A sum of squares for a Heisenberg magnet on a graph of six sites and eight bonds

Site i has spin sᵢ and spin vector Sᵢ (ħ = 1). Enclose the lowest eigenvalue E₀ of
  H = S₁·S₂ + S₂·S₃ + S₂·S₄ + S₃·S₅ + S₃·S₆ + S₄·S₅ + S₄·S₆ + S₅·S₆, with all spins 1/2

Bounds are rounded outwards (lower ones down, upper ones up). Percentages come from the rounded numbers as printed.

The aim is to write the energy as a constant plus squares A†A, whose means cannot be negative. Write [i j] for 4Sᵢ·Sⱼ. For spins ½, [i j]² = 3 − 2[i j] and [i j][j k] + [j k][i j] = 2[i k]. H is unchanged by the site permutations (3 4) and (5 6). Average the ground state over the group that these generate, and write ≃ between operators that then have equal means. Let K = 4H ≃ [1 2] + 2[2 3] + 4[3 5] + [5 6], and take
  A₁ = [2 3] + [2 4] + 2[2 5] + 2[2 6] − 2[5 6]
    A₁² = 42 − 2[2 3] + 2[3 4] + 4[3 5] + 4[3 6] − 4[2 3][5 6] − 2[2 4] + 4[4 5] + 4[4 6] − 4[2 4][5 6] − 16[2 5] − 16[2 6] ≃ 42 − 4[2 3] + 2[3 4] + 16[3 5] − 8[2 3][5 6] − 32[2 5]
  A₂ = 8 + 2[1 2] + [2 3] + [2 4]
    A₂² = 82 + 24[1 2] + 14[2 3] + 14[2 4] + 4[1 3] + 4[1 4] + 2[3 4] ≃ 82 + 24[1 2] + 28[2 3] + 8[1 3] + 2[3 4]
  A₃ = 8 + [2 4] + 2[4 5] + 2[4 6] + [5 6]
    A₃² = 94 + 14[2 4] + 28[4 5] + 28[4 6] + 22[5 6] + 4[2 5] + 4[2 6] + 2[2 4][5 6] ≃ 94 + 14[2 3] + 56[3 5] + 22[5 6] + 8[2 5] + 2[2 3][5 6]
Let W = 2A₁² + 5A₂² + 8A₃², and compare it with the energy term by term:
operator | coefficient in W | in 120K
[1 2] | 5·24 = 120 | 120
[2 3] | 2·(−4) + 5·28 + 8·14 = 244 | 240
[3 5] | 2·16 + 8·56 = 480 | 480
[5 6] | 8·22 = 176 | 120
[3 4] | 2·2 + 5·2 = 14 | 0
[2 3][5 6] | 2·(−8) + 8·2 = 0 | 0
[2 5] | 2·(−32) + 8·8 = 0 | 0
[1 3] | 5·8 = 40 | 0
1 | 2·42 + 5·82 + 8·94 = 1246 | 0
So 120K ≃ W − 1246 − 4[2 3] − 56[5 6] − 14[3 4] − 40[1 3]. As ⟨W⟩ ≥ 0 and each bracket is −3 or 1, 4E₀ ≥ (−1246 − 4 − 56 − 14 − 40)/120 = −34/3 ≥ −11.3334.

For an upper bound, take a + 2b − c − d, where a = (1,2)(3,5)(4,6), b = (1,2)(3,6)(4,5), c = (1,5)(2,3)(4,6), d = (1,6)(2,4)(3,5) are products of singlets (↑↓ − ↓↑)/√2. Between two of them, Sᵢ·Sⱼ is −3/4 or 3/4 times the overlap if their bonds link i to j in an odd or even number of steps, and otherwise 0. So
  ⟨a|H|a⟩ = (3/4)(−1 − 1 − 1) = −9/4
  ⟨a|b⟩ = 1/2, ⟨a|H|b⟩ = (3/8)(−1 − 1 − 1 − 1 − 1 + 1) = −3/2
  ⟨a|c⟩ = −1/2, ⟨a|H|c⟩ = (−3/8)(−1 − 1 − 1 − 1) = 3/2
  ⟨a|d⟩ = −1/2, ⟨a|H|d⟩ = (−3/8)(−1 − 1 − 1 − 1) = 3/2
  ⟨b|H|b⟩ = (3/4)(−1 − 1 − 1) = −9/4
  ⟨b|c⟩ = −1/4, ⟨b|H|c⟩ = (−3/16)(−1 − 1 − 1 − 1 − 1 − 1 − 1 + 1) = 9/8
  ⟨b|d⟩ = −1/4, ⟨b|H|d⟩ = (−3/16)(−1 − 1 − 1 − 1 − 1 − 1 − 1 + 1) = 9/8
  ⟨c|H|c⟩ = (3/4)(−1 − 1) = −3/2
  ⟨c|d⟩ = 1/4, ⟨c|H|d⟩ = (3/16)(−1 − 1 − 1 − 1 − 1 − 1 − 1 + 1) = −9/8
  ⟨d|H|d⟩ = (3/4)(−1 − 1) = −3/2
and ⟨H⟩ = [−9/4 + 4·(−3/2) − 2·(3/2) − 2·(3/2) + 4·(−9/4) − 4·(9/8) − 4·(9/8) − 3/2 + 2·(−9/8) − 3/2]/[1 + 4·(1/2) − 2·(−1/2) − 2·(−1/2) + 4 − 4·(−1/4) − 4·(−1/4) + 1 + 2·(1/4) + 1] = −25/9 ≤ −2.7777.

Hence −2.8334 ≤ E₀ ≤ −2.7777, a gap of 2.0% of the trial energy's depth below the spectrum's mean (at 0). Numerically (uncertified) E₀ ≈ −2.7808, so the lower bound has 94% of the slack.